# Squares built from the electrons' equations of motion: the out-of-plane π electrons of the molecule N#COC#N with its O–C4–N5 angle at 180°

The molecule C₂N₂O (SMILES N#COC#N, with its heavy atoms numbered from the left), with its O–C4–N5 angle set to 180°. Bond lengths in Å: N1–C2, C4–N5 1.14. We keep 6 electrons in 5 atom-centred combinations of RHF/6-31G* orbitals, and freeze the other 28. They are 1 = p(N1), 2 = p(C2), 3 = p(O), 4 = p(C4), 5 = p(N5). Only the Coulomb integrals (pp|qq) are kept, and the mean field of the others is included in h.

H = Σ h_pq E_pq + ½ Σ (pq|rs) (E_pq E_rs − δ_qr E_ps), where E_pq = a†_p↑ a_q↑ + a†_p↓ a_q↓. It is defined by these rounded integrals, in units of 10 millihartree, with h_pq = h_qp and (pq|rs) = (qp|rs) = (rs|pq). Any others are zero.
h11 = −165, h22 = −193, h33 = −257, h44 = −193, h55 = −165, h12 = −21, h13 = 4, h23 = −15, h34 = −15, h35 = 4, h45 = −21
(11|11) = 75, (11|22) = 39, (11|33) = 21, (11|44) = 15, (11|55) = 12, (22|22) = 66, (22|33) = 36, (22|44) = 22, (22|55) = 16, (33|33) = 84, (33|44) = 36, (33|55) = 21, (44|44) = 66, (44|55) = 39, (55|55) = 75

Proved bounds are rounded outwards, and the gaps between them come from the printed numbers. Means, estimates and other approximate numbers below are rounded one at a time, so a list of them can miss its exact total in the last digit, and one that shows as zero may just be small. The bounds and gains that are used to compare choices come from unrounded coefficients, so a proof with rounded ones can differ from them. Choices that are combined are tuned again together, so their gains do not simply add.

The aim is to bound the lowest energy E of 6 electrons from below, with one pair of squares for each spin orbital. Write a1 = a_1↑, s1↓ = 2 a†_1↓ a_1↓ − 1, z1 = E_11 − 1, T12 = E_12 + E_21 and |A|² = A†A. In these terms,
H = −716 − 40.5 z1 − 47 z2 − 101 z3 − 48 z4 − 39.5 z5 − 21 T12 + 4 T13 − 15 T23 − 15 T34 + 4 T35 − 21 T45 + 37.5 z1² + 33 z2² + 42 z3² + 33 z4² + 37.5 z5² + 39 z1 z2 + 21 z1 z3 + 15 z1 z4 + 12 z1 z5 + 36 z2 z3 + 22 z2 z4 + 16 z2 z5 + 36 z3 z4 + 21 z3 z5 + 39 z4 z5

## A trial state

For an upper bound use a Gutzwiller state ψ. Start from the determinant with these molecular orbitals, given as unnormalized combinations of orbitals 1 to 5:
two electrons in each of (−6, 7, 50, 7, −6), (1, −1, 1, 33, 50) and (50, 32, 1, −1, 1)
Expand it in occupations of the original orbitals, and multiply each term by g_p for every doubly occupied p, with g = (0.55, 0.95, 0.75, 0.95, 0.55).
Summing exactly over its determinants gives, after rounding,
⟨z⟩ ≈ (0.15, −0.07, 0.84, −0.05, 0.13), with the variances (0.34, 0.37, 0.14, 0.37, 0.34)
⟨T12⟩ ≈ 1.81, ⟨T13⟩ ≈ −0.47, ⟨T23⟩ ≈ 0.58, ⟨T34⟩ ≈ 0.58, ⟨T35⟩ ≈ −0.47, ⟨T45⟩ ≈ 1.82
and E ≤ −845.06.

## The squares

The commutator [a_p, H] is a sum of hops h_pq a_q, plus a_p times the potential of the other electrons. Take an operator of that form, with adjustable coefficients:
B_p = (φ_p + Δ_p s_p↓) a_p + Σ f_pq a_q, with φ_p = v_p + Σ Λ_pq z_q, and both sums over q ≠ p.
If B_p were exactly [a_p, H − μN], and removing an electron from p and adding one to it each cost a sharp energy w, measured from the chemical potential μ, then w a_p + B_p and w a_p† − B_p† would both annihilate the ground state. Scaling w and B_p together only changes the weight of their squares, so our w needn't be that energy. So let G_p be (|w a_p + B_p|² + |w a_p† − B_p†|²)/4w, plus the same with the spins exchanged. Its terms with six fermion operators cancel, and expanding gives
G_p = w/2 + ½ Σ f_pq (1 − Λ_pq/2w) T_pq + Δ_p (2 z_p² − 1) + (1 + Δ_p/w) φ_p z_p + (Σ f_pq² + Δ_p² + φ_p²)/2w ≥ 0.
We allow an f_pq only where h_pq isn't zero. Then f_pq + f_qp ≈ 2 h_pq would pay for a whole hop, though it is usually best to pay for only part. Each Δ_p takes 2 Δ_p z_p² out of the repulsion, and the constant is least when w² ≈ Σ f_pq² + Δ_p² + v_p². Whatever hopping is left over can still be bounded by filling levels, and whatever repulsion is left over can be dropped, so long as it stays positive.

## Using only each orbital's own repulsion

Begin with every Λ = 0. For charges that add up to zero, the repulsion is at least about 12.9 Σ z², so equal Δ could be at most about 6.5. Tuning all the coefficients numerically, and keeping the best of five attempts after rounding, gives
w1 = 26.7, B1 = (−5.6 + 11.2 s1↓) a1 − 23.3 a2 + 6.1 a3
w2 = 11.4, B2 = (0.3 + 3.4 s2↓) a2 − 9.9 a1 − 4.5 a3
w3 = 41, B3 = (−38.6 + 10.5 s3↓) a3 + 9.4 a1 − 16.1 a2 − 15.9 a4 + 9.5 a5
w4 = 10.9, B4 = (3.3 s4↓) a4 − 4.2 a3 − 9.5 a5
w5 = 26.7, B5 = (−4.7 + 11.1 s5↓) a5 + 6.2 a3 − 23.2 a4

Expanded and rounded, without the terms that round to zero, these give
G1 ≈ 15.9 − 7.9 z1 − 11.7 T12 + 3.1 T13 + 22.4 z1²
G2 ≈ 8 + 0.4 z2 − 5 T12 − 2.3 T23 + 6.8 z2²
G3 ≈ 37.9 − 48.5 z3 + 4.7 T13 − 8.1 T23 − 8 T34 + 4.8 T35 + 21 z3²
G4 ≈ 7.6 − 2.1 T34 − 4.8 T45 + 6.6 z4²
G5 ≈ 15.8 − 6.7 z5 + 3.1 T35 − 11.6 T45 + 22.2 z5²

What the unrounded G leave is
H − Σ G ≈ −801.3 − 32.6 z1 − 47.4 z2 − 52.5 z3 − 48 z4 − 32.8 z5 − 4.4 T12 − 3.8 T13 − 4.7 T23 − 5 T34 − 3.9 T35 − 4.7 T45 + 15.1 z1² + 26.2 z2² + 21 z3² + 26.4 z4² + 15.3 z5² + 39 z1 z2 + 21 z1 z3 + 15 z1 z4 + 12 z1 z5 + 36 z2 z3 + 22 z2 z4 + 16 z2 z5 + 36 z3 z4 + 21 z3 z5 + 39 z4 z5
Exact elimination shows that its quadratic part W(z), before rounding, is nonnegative for charges that add up to zero, so we can drop the square W(z − m), with the tuned centre m = (−0.04, 0.42, 0.3, 0.59, −0.27), which has the same sum as z. With the unrounded coefficients, that leaves a constant of at least −787.09 and a matrix of terms in the E_pq whose eigenvalues, rounded down, are −19.39, −11.26, −1.97, −1.96 and −1.95. Filling the lowest gives E ≥ −787.09 − 2·19.39 − 2·11.26 − 2·1.97 = −852.33.

The lower bound is at most 7.27 below the upper bound. Evaluating each nonnegative part in ψ shows where that slack lies.

| part | slack |
| --- | --- |
| G1 | 0.38 |
| G2 | 0.22 |
| G3 | 1.21 |
| G4 | 0.20 |
| G5 | 0.36 |
| the dropped square W(z − m) | 3.69 |
| the one-electron part, above its minimum | 1.20 |
| rounding of the total and of the rows above | 0.01 |

## Adding the other orbitals' charges

The Δ are limited by the patterns of charges on which W nearly vanishes, and it is smallest on about (−0.9, 0.6, 0.1, −0.8, 1.0). These squares make each charge fluctuate, but say nothing about how different charges are correlated, so the bound acts as if they fluctuated together in the cheapest way. A term Λ_pq lets G_p limit the covariance of z_p and z_q, so it should help most where the covariance that the bound assumes is furthest from that in ψ. The table has every pair. The last column is the gain from allowing that pair's two Λ (computed, allowing several squares for each orbital, and not proved).

| pair | covariance that the bound assumes | in ψ | gain |
| --- | --- | --- | --- |
| 1–2 | −0.29 | −0.32 | 0.13 |
| 1–3 | 0.10 | −0.02 | 0.36 |
| 1–4 | 0.04 | 0.00 | 0.02 |
| 1–5 | −0.14 | 0.00 | 0.52 |
| 2–3 | −0.19 | −0.05 | 0.90 |
| 2–4 | 0.10 | 0.00 | 0.06 |
| 2–5 | 0.03 | 0.00 | 0.01 |
| 3–4 | −0.19 | −0.05 | 1.07 |
| 3–5 | 0.12 | −0.02 | 0.48 |
| 4–5 | −0.29 | −0.32 | 0.15 |

A pair can help with others though not alone, so we start from all those in the table, and leave out each in turn, smallest gain first, if 90% of their combined gain remains. With several squares still allowed, all the pairs in the table would together gain about 2.94, and 1–5, 2–3, 3–4 and 3–5 alone give 2.74 of that. Tuning again as before, with just one G for each orbital, gives
w1 = 22.7, B1 = (−4.8 + 9.8 s1↓ + 1.1 z5) a1 − 19.7 a2 + 4.7 a3
w2 = 17.4, B2 = (−2.2 + 5.7 s2↓ + 3.8 z3) a2 − 15.1 a1 − 5.8 a3
w3 = 47.7, B3 = (−51.8 + 18 s3↓ + 4.2 z2 + 14.8 z4 + 12.9 z5) a3 + 9.9 a1 − 17.2 a2 − 16 a4 + 9.8 a5
w4 = 17.4, B4 = (−1.6 + 5.7 s4↓ + 2 z3) a4 − 6.5 a3 − 14.9 a5
w5 = 22.8, B5 = (−2.1 + 9.8 s5↓ + z1 − 3.2 z3) a5 + 5.8 a3 − 19.6 a4

Expanded and rounded, without the terms that round to zero, these give
G1 ≈ 13.2 − 6.9 z1 − 0.2 z5 − 9.9 T12 + 2.4 T13 + 19.6 z1² + 1.6 z1 z5
G2 ≈ 11.6 − 2.9 z2 − 0.5 z3 − 7.6 T12 − 2.6 T23 + 11.4 z2² + 0.4 z3² + 5 z2 z3
G3 ≈ 45.2 − 4.6 z2 − 71.3 z3 − 16.1 z4 − 14 z5 + 5 T13 − 8.2 T23 − 6.8 T34 + 4.2 T35 + 0.2 z2² + 36 z3² + 2.3 z4² + 1.7 z5² + 5.8 z2 z3 + 1.3 z2 z4 + 1.1 z2 z5 + 20.4 z3 z4 + 17.8 z3 z5 + 4 z4 z5
G4 ≈ 11.6 − 0.2 z3 − 2.1 z4 − 3.1 T34 − 7.5 T45 + 0.1 z3² + 11.4 z4² + 2.7 z3 z4
G5 ≈ 13 − 0.1 z1 + 0.3 z3 − 3 z5 + 3.1 T35 − 9.8 T45 + 0.2 z3² + 19.6 z5² − 0.1 z1 z3 + 1.4 z1 z5 − 4.6 z3 z5

What the unrounded G leave is
H − Σ G ≈ −810.6 − 33.5 z1 − 39.5 z2 − 29.3 z3 − 29.8 z4 − 22.3 z5 − 3.6 T12 − 3.3 T13 − 4.2 T23 − 5.2 T34 − 3.3 T35 − 3.8 T45 + 17.9 z1² + 21.4 z2² + 5.2 z3² + 19.3 z4² + 16.1 z5² + 39 z1 z2 + 21.1 z1 z3 + 15 z1 z4 + 9 z1 z5 + 25.2 z2 z3 + 20.7 z2 z4 + 14.9 z2 z5 + 13 z3 z4 + 7.8 z3 z5 + 35 z4 z5
Exact elimination shows that its quadratic part W(z), before rounding, is nonnegative for charges that add up to zero, so we can drop the square W(z − m), with the tuned centre m = (−0.01, 0.22, 0.66, −0.03, 0.16), which has the same sum as z. With the unrounded coefficients, that leaves a constant of at least −757.64 and a matrix of terms in the E_pq whose eigenvalues, rounded down, are −23.77, −15.01, −7.54, −7.53 and −7.05. Filling the lowest gives E ≥ −757.64 − 2·23.77 − 2·15.01 − 2·7.54 = −850.28.

The lower bound is at most 5.22 below the upper bound. Evaluating each nonnegative part in ψ shows where that slack lies.

| part | slack |
| --- | --- |
| G1 | 0.38 |
| G2 | 0.26 |
| G3 | 1.30 |
| G4 | 0.33 |
| G5 | 0.41 |
| the dropped square W(z − m) | 1.39 |
| the one-electron part, above its minimum | 1.15 |

## Result

So −850.28 ≤ E ≤ −845.06 is proved for this Hamiltonian. The window is 5.22 wide (about 52 millihartree). Diagonalizing in floating point gives E ≈ −845.17, which isn't part of the proof.